Casimir bounds for Mn₁₃ as a polyhedron of 2 triangles, 4 quadrilaterals and 4 pentagons

Sites 1, 2, 3, 4, 7…13 are Mn³⁺ (s = 2); sites 5, 6 are Mn⁴⁺ (s = 3/2). H = Σ J Sᵢ·Sⱼ over 21 bonds (model values, cm⁻¹):
J = 40 on 1–5, 4–5, 6–7, 6–11
J = −20 on 5–6
J = 10 on 1–8, 4–10, 7–8, 10–11
J = 4 on 1–2, 2–3, 2–9, 3–4, 3–9, 7–13, 8–9, 9–10, 9–12, 9–13, 11–12, 12–13
Bound E₀, the lowest of its 7.8×10⁸ energies, by splitting H into solvable pieces.

Bounds are rounded outwards (lower ones down, upper ones up). Gaps, the slack and its shares come from the printed numbers.

If H is a sum of pieces, E₀ is at least the sum of their lowest eigenvalues. S(A) sums the spins on the sites A, so S(A)² = Σ s(s+1) + 2Σ Sᵢ·Sⱼ. Two such spins of sizes a and b, coupled to c (written a ⊗ b → c), have S(A)·S(B) = [c(c+1) − a(a+1) − b(b+1)]/2. Images are under the 4 symmetries generated by (1 4)(2 3)(7 11)(8 10)(12 13) and (1 11)(2 12)(3 13)(4 7)(5 6)(8 10).

Minimizing each bond, E₀ ≥ −12×4×2×(2 + 1) − 4×40×(3/2)×(2 + 1) − 4×10×2×(2 + 1) − 20×(3/2)×(3/2) = −1293. That would need S₉·S(2,3,8,10,12,13) = −6×6 = −36, below its minimum −26.

A star is a site with some of its neighbours. A linear program shares the couplings among stars:
  2 S₉·S(2,3,12,13) ≥ −2×2×(8 + 1) = −36
  2 S₁·S(2,5,8) ≥ −2×2×(11/2 + 1) = −26; likewise S₄·S(3,5,10), S₇·S(6,8,13) and S₁₁·S(6,10,12)
  2 S₂·S(1,3,9) ≥ −2×2×(6 + 1) = −28; likewise S₃·S(2,4,9), S₁₂·S(9,11,13) and S₁₃·S(7,9,12)
  4 S₈·S(1,7,9) ≥ −4×2×(6 + 1) = −56; likewise S₁₀·S(4,9,11)
  38 S₅·S(1,4) ≥ −38×(3/2)×(4 + 1) = −285; likewise S₆·S(7,11)
  4 S₈·S(1,7) ≥ −4×2×(4 + 1) = −40; likewise S₁₀·S(4,11)
  −20 S₅·S₆ ≥ −20×(3/2)×(3/2) = −45
Pairs in several pieces get their full J: 2×2 = 4 on 1–2, 2–3, 2–9; 38 + 2 = 40 on 1–5; 2×4 + 2 = 10 on 1–8 (and pairs equivalent by symmetry). So E₀ ≥ −36 − 4×26 − 4×28 − 2×56 − 2×285 − 2×40 − 45 = −1059. No weights do better: ⟨Sᵢ·Sⱼ⟩ = −4.25 on 1–2, 3–4, 7–13, 11–12; −3.75 on 1–5, 4–5, 6–7, 6–11; −5 on 1–8, 4–10, 7–8, 10–11; −5.25 on 2–3, 12–13; −4.5 on 2–9, 3–9, 9–12, 9–13; 2.25 on 5–6; −4 on 8–9, 9–10 obeys all such inequalities at this energy. But it makes S(2,3,9)² = 18 + 2×(−5.25 − 2×4.5) = −10.5, below its minimum 0.

Adding triangles:
  4 S₁·S(2,5,8) ≥ −4×2×(11/2 + 1) = −52; likewise S₄·S(3,5,10), S₇·S(6,8,13) and S₁₁·S(6,10,12)
  4 S₈·S(1,7,9) ≥ −4×2×(6 + 1) = −56; likewise S₁₀·S(4,9,11)
  2 S(2,3,9)² ≥ 0; likewise S(9,12,13)²
  36 S₅·S(1,4) ≥ −36×(3/2)×(4 + 1) = −270; likewise S₆·S(7,11)
  2 S₈·S(1,7) ≥ −2×2×(4 + 1) = −20; likewise S₁₀·S(4,11)
  −20 S₅·S₆ ≥ −20×(3/2)×(3/2) = −45
Pairs in several pieces get their full J: 36 + 4 = 40 on 1–5; 2×4 + 2 = 10 on 1–8 (and pairs equivalent by symmetry). Subtract the squares' s(s+1) terms, 12×6 = 72. So E₀ ≥ −4×52 − 2×56 − 2×270 − 2×20 − 45 − 72 = −1017. Bicliques such as S(1,9)·S(2,8) gain nothing.

Any state's mean energy bounds E₀ from above. A collinear state with 2, 3, 5, 6, 8, 10, 12, 13 down frustrates 2–3, 12–13 and gives −4×120 − 45 − 4×40 − 10×16 + 2×16 = −813. In a coupled state Sᵢ acts as gᵢS(A) (projection theorem), with g = 1 at first. Joining A to B adds the energy K times the product S(A)·S(B), where K = Σ J gᵢgⱼ over the bonds between them:
  Align S(1,4) to 4: g = 1/2.
  Align S(7,11) to 4: g = 1/2.
  Align S(8,10) to 4: g = 1/2.
  S₁₂ with S₁₃, 2 ⊗ 2 → 3: product (12 − 6 − 6)/2 = 0, K = 4, energy 0; g scales by 1/2 and 1/2.
  S₂ with S₃, 2 ⊗ 2 → 3: product (12 − 6 − 6)/2 = 0, K = 4, energy 0; g scales by 1/2 and 1/2.
  S(1,4) with S₅, 4 ⊗ 3/2 → 5/2: product (8.75 − 20 − 3.75)/2 = −7.5, K = 2×40×(1/2) = 40, energy −300; g scales by (20 − 7.5)/8.75 = 10/7 and −3/7.
  S(2,3) with S(8,10), 3 ⊗ 4 → 7: product (56 − 12 − 20)/2 = 12, K = 0, energy 0; g scales by (12 + 12)/56 = 3/7 and 4/7.
  S(1,4,5) with S₉, 5/2 ⊗ 2 → 9/2: product (24.75 − 8.75 − 6)/2 = 5, K = 0, energy 0; g scales by (8.75 + 5)/24.75 = 5/9 and 4/9.
  S₆ with S(7,11), 3/2 ⊗ 4 → 5/2: product (8.75 − 3.75 − 20)/2 = −7.5, K = 2×40×(1/2) = 40, energy −300; g scales by (3.75 − 7.5)/8.75 = −3/7 and 10/7.
  S(1,4,5,9) with S(6,7,11), 9/2 ⊗ 5/2 → 7: product (56 − 24.75 − 8.75)/2 = 11.25, K = −20×(−3/7)×(−5/21) = −100/49, energy −1125/49; g scales by (24.75 + 11.25)/56 = 9/14 and 5/14.
  S(2,3,8,10) with S(12,13), 7 ⊗ 3 → 10: product (110 − 56 − 12)/2 = 21, K = 0, energy 0; g scales by (56 + 21)/110 = 7/10 and 3/10.
  S(1,4,5,6,7,9,11) with S(2,3,8,10,12,13), 7 ⊗ 10 → 3: product (12 − 56 − 110)/2 = −77, K = 4×4×(3/20)×(25/98) + 4×10×(1/5)×(25/98) + 4×4×(3/20)×(2/7) + 2×4×(1/5)×(2/7) = 186/49, energy −2046/7.
So E₀ ≤ −2×300 − 1125/49 − 2046/7 = −44847/49, with S = 3.

method | certified E₀ | relative gap to −940.54
21 bonds | ≥ −1293.00 | 37%
+ 105 stars | ≥ −1059.00 | 13%
+ 2 triangles | ≥ −1017.00 | 8.1%
+ 4 bicliques | ≥ −1017.00 | 8.1%
+ mixtures of S(A)², S(B)², S(A)·S(B) on pairs, ≤ 6 connected sites, stars or bicliques (0.5 s) | ≥ −1002.43 | 6.6%
SDP, ⟨O†O⟩ ≥ 0 for O linear in the spins (25 moments, <0.1 s) | ≥ −1266.22 | 35%
SDP, O quadratic (845 moments, 2 s) | ≥ −945.34 | 0.51%
collinear | ≤ −813.00 | 14%
coupled | ≤ −915.24 | 2.7%
matrix-product state (80 multiplets kept, S = 4, 8 s) | ≤ −940.54 | 0

Uncertified ⟨Sᵢ·Sⱼ⟩, averaged over images, in the matrix-product state (coupled state in brackets): −3.68 (−2.95) on 1–2, −3.67 (−3.75) on 1–5, −4.52 (−3.93) on 1–8, 1.97 (0.00) on 2–3, −3.85 (−3.30) on 2–9, 1.79 (1.15) on 5–6, −4.09 (−4.40) on 8–9. The last split's slack, −940.54 + 1017 = 76.46, divides among its pieces by how far their means in that state (from unrounded correlations) exceed their minima:
piece | mean | minimum | share with images
2 S(2,3,9)² | 13 | 0 | 34%
4 S₁·S(2,5,8) | −47.46 | −52 | 24%
36 S₅·S(1,4) | −264.0 | −270 | 16%
−20 S₅·S₆ | −35.8 | −45 | 12%
4 S₈·S(1,7,9) | −52.5 | −56 | 9%
2 S₈·S(1,7) | −18.1 | −20 | 5%